Ground-state bootstrap of a triangle of double wells with a tail

On the whole of ℝ⁴, with ħ = 1, H = ½(p_x² + p_y² + p_z² + p_w²) + V and
  V = −0.5(x² + y² + z² + w²) + (x⁴ + y⁴ + z⁴ + w⁴) + 0.5[(x² − y²)² + (x² − z²)² + (y² − z²)² + (z² − w²)²].
Bound the ground energy E₀ on both sides.

Bounds, including derived ones, are rounded outwards (lower ones down, upper ones up). Widths and growth factors come from the printed numbers, and keep two significant digits.

Expanded, V = 2x⁴ − x²y² − x²z² + 2y⁴ − y²z² + 2.5z⁴ − z²w² + 1.5w⁴ − 0.5x² − 0.5y² − 0.5z² − 0.5w². The ground state is invariant under w → −w, z → −z, y → −y, x → −x and (x, y) → (y, x). The partial derivatives of V are
  V_x = 8x³ − 2xy² − 2xz² − x
  V_y = −2x²y + 8y³ − 2yz² − y
  V_z = −2x²z − 2y²z + 10z³ − 2zw² − z
  V_w = −2z²w + 6w³ − w
Stationarity, ⟨[H, O]⟩ = 0, gives
  O = xp_x: ⟨p_x²⟩ = 8⟨x⁴⟩ − 2⟨x²y²⟩ − 2⟨x²z²⟩ − ⟨x²⟩
  O = zp_z: ⟨p_z²⟩ = −2⟨x²z²⟩ − 2⟨y²z²⟩ + 10⟨z⁴⟩ − 2⟨z²w²⟩ − ⟨z²⟩
  O = wp_w: ⟨p_w²⟩ = −2⟨z²w²⟩ + 6⟨w⁴⟩ − ⟨w²⟩
So E₀ = ⟨ε⟩, with ε = 6x⁴ − 3x²y² − 3x²z² + 6y⁴ − 3y²z² + 7.5z⁴ − 3z²w² + 4.5w⁴ − x² − y² − z² − w².

Every state has ⟨O†O⟩ ≥ 0, and the ground state also has ⟨O†[H, O]⟩ ≥ 0, as O cannot lower its energy. For O = ∂_x + W, with a polynomial W, these are ⟨P⟩ ≥ 0 and ⟨N⟩ ≥ 0, where
  P = xV_x + W² − W_x, N = ½V_xx − 2WV_x + 0.5|∇W|², and likewise in the other variables.

From below:
  O = ∂_x + x: P₁ = 8x⁴ − 2x²y² − 2x²z² − 1
  O = ∂_y + y: P₂ = −2x²y² + 8y⁴ − 2y²z² − 1
  O = ∂_z + z: P₃ = −2x²z² − 2y²z² + 10z⁴ − 2z²w² − 1
  O = ∂_w + w: P₄ = −2z²w² + 6w⁴ − 1
  ε − 0.5P₁ − 0.5P₂ − 0.5P₃ − 0.5P₄ = 2x⁴ − x²y² − x²z² + 2y⁴ − y²z² + 2.5z⁴ − z²w² + 1.5w⁴ − x² − y² − z² − w² + 2
This equals 0.94 + vᵀGv, where the positive pivots of G's Gaussian elimination show that it is a sum of squares:
  v = (w², z², y², x², 1), G = [1.5, −0.5, 0, 0, −0.5; −0.5, 2.5, −0.5, −0.5, −0.5; 0, −0.5, 2, −0.5, −0.5; 0, −0.5, −0.5, 2, −0.5; −0.5, −0.5, −0.5, −0.5, 1.06], pivots ≈ 1.5, 2.3, 1.9, 1.7, 0.060
Hence E₀ ≥ 0.94.

From above:
  O = ∂_x + 4x: N₅ = −64x⁴ + 16x²y² + 16x²z² + 20x² − y² − z² + 7.5
  O = ∂_y + 4y: N₆ = 16x²y² − 64y⁴ + 16y²z² − x² + 20y² − z² + 7.5
  O = ∂_z + 4.4z: N₇ = 17.6x²z² + 17.6y²z² − 88z⁴ + 17.6z²w² − x² − y² + 23.8z² − w² + 9.18
  O = ∂_w + 3.4w: N₈ = 13.6z²w² − 40.8w⁴ − z² + 15.8w² + 5.28
  −ε − 0.11N₅ − 0.11N₆ − 0.1N₇ − 0.14N₈ = 1.04x⁴ − 0.52x²y² − 0.52x²z² + 1.04y⁴ − 0.52y²z² + 1.3z⁴ − 0.664z²w² + 1.212w⁴ − 0.99x² − 0.99y² − 1.02z² − 1.112w² − 3.3072
This equals −5.2 + vᵀGv:
  v = (w², z², y², x², 1), G = [1.212, −0.332, 0, 0, −0.556; −0.332, 1.3, −0.26, −0.26, −0.51; 0, −0.26, 1.04, −0.26, −0.495; 0, −0.26, −0.26, 1.04, −0.495; −0.556, −0.51, −0.495, −0.495, 1.8928], pivots ≈ 1.2, 1.2, 0.98, 0.88, 0.059
Hence E₀ ≤ 5.2.

Give weight 1 to x, y, z and w and weight 2 to each momentum. Both conditions, for all O up to a total weight, and stationarity, for products of two such O, form a semidefinite program in the moments. Its least and greatest ⟨H⟩ bound E₀, and its duals are checked exactly. The width between the bounds is relative to the zero-point energy, E₀ − min V ≈ 2.86.

constraints | free moments | lower | upper | width | seconds
⟨V⟩ with position moments only | 10 | −0.2501 | none | — | 0.07
weight 2, without ⟨O†[H, O]⟩ ≥ 0 | 10 | 0.99 | none | — | 0.1
weight 2 (19 operators) | 10 | 0.99 | 5.11 | 1.4 | 0.1
weight 3 (55 operators) | 27 | 2.582 | 2.90 | 0.11 | 0.5
weight 4 (140 operators) | 60 | 2.60947 | 2.6188 | 0.0033 | 2
weight 5 (316 operators) | 127 | 2.6097895 | 2.609850 | 2.1×10⁻⁵ | 9
weight 6 (660 operators) | 245 | 2.60979888 | 2.60979937 | 1.7×10⁻⁷ | 91

Trial states give E₀ ≤ 2.6160 (Hartree product) and E₀ ≤ 2.6098026 (15 oscillator states a variable). The bootstrap's upper bound passes the first at weight 5.

With constraints left out at weight 4, each bound's distance from the opposite end of the best interval, [2.60979888, 2.60979937], grows by the factor in brackets:

restriction | lower | upper
momenta appear in no product | 2.566 (×130) | 5.11 (×280)
no O above weight 2 mixes variables | 2.50 (×330) | 2.90 (×32)
⟨O†O⟩ only without momenta | 1.36 (×3800) | 3.36 (×83)
no O of weight 4 acts on z | 2.6005 (×28) | 2.74 (×14)
no O of weight 4 acts on w | 2.6037 (×19) | 2.690 (×8.9)

The same constraints bound other means. The further columns are uncertified.

mean of | certified at weight 4 | a loose optimum at weight 2, without ⟨O†[H, O]⟩ ≥ 0 | Hartree product state
x² | [0.2703, 0.2732] | 0.5000 | 0.27
z² | [0.2568, 0.2603] | 0.50 | 0.26
w² | [0.2912, 0.2939] | 0.50 | 0.29
x²y² | [0.0761, 0.0786] | 0.25 | 0.074
z²w² | [0.0779, 0.0802] | 0.25 | 0.076
y²w² | [0.0786, 0.0811] | 0.25 | 0.079
x⁴ | [0.1918, 0.1933] | 0.2500 | 0.19
p_x² | [0.9657, 0.9691] | 0.50 | 0.97

The loose optimum has ⟨x⁴⟩/⟨x²⟩² = 1.00, as if |x| took a single value, while the true ratio is in [2.569, 2.646]. The covariance of x² and y² is in [0.0014, 0.0056], so they are correlated. O = w + 0.04z²w − 0.11w³ has zero mean, ⟨O[H, O]⟩ ≤ 0.4258 and ⟨O²⟩ ≥ 0.2509, so E₁ − E₀ ≤ 1.698 (diagonalization gives 1.677).